Bottom of the lowest band, from local energies, in a centred rectangular lattice with plane group cm

A particle in the infinite continuum has H = −∇² + V, where

V = −0.8 C₁ − 0.3 C₂
C₁ = cos x sin y
C₂ = sin 2y

The coordinates are the phases bᵢ·r of the conventional cell's reciprocal basis, so ∇² = ∂x² + 0.75∂y², with energies in units of ħ²b₁²/2m. Reciprocal vectors G = (h, j) have integer entries with h + j even, and |G|² = h² + 0.75j². Bound the least energy E₀, which is measured from V's mean.

Bounds are rounded outwards (lower ones down, upper ones up). Percentages come from the printed numbers.

Term by term V ≥ −(0.8×1 + 0.3×1) = −1.1, and subdividing the cell proves V ≥ v = −0.956. To improve on E₀ ≥ −0.956, write H = (∇ + ∇S)†·(∇ + ∇S) + ε, with S real and periodic. Here ε = V + ∇²S − |∇S|² is the local energy of exp(−S). The first term is nonnegative and annihilates exp(−S), so min ε ≤ E₀ ≤ max ε (Barta).

Build S from C₁ and C₂. Each symmetrized wave C below has −∇²C = tC, so its coefficient in ∇Cᵢ·∇Cⱼ is that in CᵢCⱼ times (tᵢ + tⱼ − t)/2.

wave | t | size at most
C₁ | 1.75 | 1
C₂ | 3 | 1
C₃ = cos x cos y | 1.75 | 1
C₄ = cos 2y | 3 | 1
C₅ = cos 2x | 4 | 1
C₆ = cos 2x cos 2y | 7 | 1
C₇ = cos x cos 3y | 7.75 | 1
C₈ = cos 4y | 12 | 1

C₁² = 1/4 − (1/4) C₄ + (1/4) C₅ − (1/4) C₆, so |∇C₁|² = 7/16 − (1/16) C₄ − (1/16) C₅ + (7/16) C₆
C₁C₂ = (1/2) C₃ − (1/2) C₇, so ∇C₁·∇C₂ = (3/4) C₃ + (3/4) C₇
C₂² = 1/2 − (1/2) C₈, so |∇C₂|² = 3/2 + (3/2) C₈

For S = s₁C₁ + s₂C₂, ε has mean −0.4375 s₁² − 1.5 s₂², and its terms include C₁ times −0.8 − 1.75 s₁ and C₂ times −0.3 − 3 s₂.

The coefficients −16/35 and −0.1 would make ∇²S cancel V. Tuned for a term-by-term estimate, S = −0.45 C₁ − 0.1 C₂ gives
ε = −0.10359375 − 0.0125 C₁ − 0.0675 C₃ + 0.01265625 C₄ + 0.01265625 C₅ − 0.08859375 C₆ − 0.0675 C₇ − 0.015 C₈.
The waves add up to at most 0.2765 in size, so E₀ ≥ −0.381.

Tuned for the true minimum, S = −0.34 C₁ − 0.096 C₂ gives
ε = −0.064399 − 0.205 C₁ − 0.012 C₂ − 0.04896 C₃ + 0.007225 C₄ + 0.007225 C₅ − 0.050575 C₆ − 0.04896 C₇ − 0.013824 C₈.
At (0, π/2), ε ≈ −0.233, and subdivision proves −0.243 ≤ ε ≤ 0.21 everywhere.

Since min ε is concave in S, it can be maximized numerically, and then proved by subdivision. The listed waves join S in order of their terms' sizes in the last ε above. The shortfall is measured from the upper end of −0.10510 ≤ E₀ ≤ −0.10509, which Ritz's method and a Schur complement give in 482 fully symmetric functions (the ground state is positive, so it has that symmetry).

waves in S | rounded coefficients of C₁, C₂ | E₀ ≥ | relative shortfall | time
C₁ and C₂ | −0.34, −0.096 | −0.243 | 131% | 34 ms
+ C₃, C₆ | −0.43, −0.086 | −0.157 | 49% | 24 ms
+ C₄, C₅, C₇, C₈ | −0.44, −0.099 | −0.124 | 18% | 49 ms
+ 8 more from the previous row's ε | −0.44, −0.098 | −0.1148 | 9.2% | 83 ms
+ 16 more from the previous row's ε | −0.45, −0.097 | −0.1112 | 5.8% | 0.3 s

Second-order perturbation theory gives −0.8²×(1/4)/1.75 − 0.3²×(1/2)/3 ≈ −0.10643, which is provably too low, by about 1.3% of |E₀|.

Scale V by λ, and compare the first row's bound and relative shortfall with those of the Schur complement on the 5 functions of least t, which lowers λV among the rest to a floor proved afresh for each λ. Barta's bounds use the unrounded coefficients.

λ | E₀ at most | floor of λV | rounded coefficients in S | Barta | Schur
0.25 | −0.00664676 | −0.239 | −0.11, −0.026 | −0.01925 (190%) | −0.00664711 (0.0053%)
1 | −0.10509 | −0.956 | −0.34, −0.096 | −0.243 (131%) | −0.10546 (0.35%)
4 | −1.39 | −3.83 | −0.84, −0.28 | −1.96 (41%) | −1.59 (14%)
16 | −10.0 | −15.3 | −1.8, −0.62 | −11.1 (11%) | −14.2 (42%)

Barta's bound is the higher only at λ = 16.